O(3) quantum rotors on the triangular tube

Each site of the infinite triangular tube (three legs, joined by a triangle of rungs at every step) has a unit vector n with 3 components, whose squared angular momentum L² has levels l(l + 1). A site has 2 leg bonds and 2 rung bonds.
H = ½ Σ L_i² − Σ_leg n_i·n_j − Σ_rung n_i·n_j.
Bound the ground-state energy per site, e.

Bounds are rounded outwards (lower ones down, upper ones up). Gaps come from the printed bounds.

Write the coupling as −2n·γn, where the matrix γ has 1/4 on leg bonds and 1/4 on rung bonds. Then −1 ≤ γ ≤ 1, and dropping L² gives e ≥ −2. Next give each bond the share |γ_ij| of its ends' kinetic energy. Its ground state is rotation invariant, and there it is |γ_ij| times the pendulum L² − 4 cos θ, with cos θ = n_i·n_j, which is tridiagonal on the zonal harmonics C_l, since cos θ C_l = ((l + 1)C_(l+1) + l C_(l−1))/(2l + 1). Its off-diagonal entries are negative, so putting any positive numbers in place of the C_l bounds it by the least ratio of a row's value to its C_l. Successive ratios C_l/C_(l−1) = 0.427, 0.218, 0.151, 1, 1, … give at least −1.709. The shares add up to ½ per site, so e ≥ −0.855.

Completing a square gives L_i² ≥ div F_i − F_i² for any tangent field F_i. For a matrix B = b(γ), let F_i be the part of (Bn)_i tangent to the sphere, and s = n_i·(Bn)_i. Then L_i² ≥ 2(B_ii − s) + s² − (Bn)_i², and s² − 2s ≥ −1. What is left of H is a quadratic form in unit vectors, which its extreme eigenvalue bounds, so
e ≥ tr b − 1/2 − ½ max(b² + 4γ),
with the trace taken per site and the maximum over −1 ≤ γ ≤ 1. Closed walks, with steps u = 1/4 and v = 1/4, give tr γ² = 2u² + 2v² = 1/4, tr γ³ = 2v³ = 1/32, tr γ⁴ = 6u⁴ + 24u²v² + 6v⁴ = 9/64, tr γ⁵ = 40u²v³ + 10v⁵ = 25/512 and tr γ⁶ = 20u⁶ + 180u⁴v² + 180u²v⁴ + 22v⁶ = 201/2048, while tr γ = 0.
b = 1.74 − 1.15γ has tr b = 1.74 and b² + 4γ = 3.0276 − 0.002γ + 1.3225γ² ≤ 4.353, so e ≥ −0.937.
b = 2 − 1.16γ − 0.54γ² has tr b = 1.865 and b² + 4γ = 4 − 0.64γ − 0.8144γ² + 1.2528γ³ + 0.2916γ⁴ ≤ 4.091, so e ≥ −0.681.
b = 2.01 − 1.02γ − 0.49γ² − 0.29γ³ has tr b ≈ 1.87844 and b² + 4γ = 4.0401 − 0.1004γ − 0.9294γ² − 0.1662γ³ + 0.8317γ⁴ + 0.2842γ⁵ + 0.0841γ⁶ ≤ 4.045, so e ≥ −0.645.
The spherical model's b = √(4 − 4γ) has tr b ≥ 1.8995 by Gauss quadrature, so e ≥ −0.601, which is the spin-wave energy less 1/2.

From above, independent rotors with |ψ|² = exp(κ cos θ) have ⟨cos θ⟩ = m(κ) = coth κ − 1/κ and energy ¼κm − 2m². At κ = 3.3, m = 0.6997 and e ≤ −0.401. If |ψ|² is the distribution of the directions of correlated Gaussian vectors, the bound is only −0.312.

The table collects the lower bounds, by the degree of b. Gaps to −0.401 are relative to the best trial state's |e|, 0.401.
method | e ≥ | gap | seconds
single bonds | −0.855 | 113% | –
degree 1 | −0.937 | 134% | 0.002
degree 2 | −0.681 | 70% | 0.003
degree 3 | −0.645 | 61% | 0.004
degree 5 | −0.617 | 54% | 0.01
degree 8 | −0.607 | 51% | 0.04
square root | −0.601 | 50% | 0.1
So −0.601 ≤ e ≤ −0.401. Second-order perturbation theory gives −(1 + 1)/6 ≈ −0.333, above a trial state. Spin waves give −2 + 1.900 ≈ −0.10, above a trial state.

With N components, the coupling scaled as N(N − 1), and the better lower bound's gap relative to the size of the upper bound:
N | factor | e ≥ (bonds) | e ≥ (square root) | e ≤ | state | gap
2 | 1/3 | −0.298 | −0.244 | −0.153 | product | 59%
5 | 10/3 | −2.75 | −1.74 | −1.19 | product | 46%
9 | 12 | −9.65 | −5.68 | −4.61 | Gaussian | 23%
16 | 40 | −31.76 | −18.02 | −16.03 | Gaussian | 12%
32 | 496/3 | −130.22 | −72.18 | −68.08 | Gaussian | 6.0%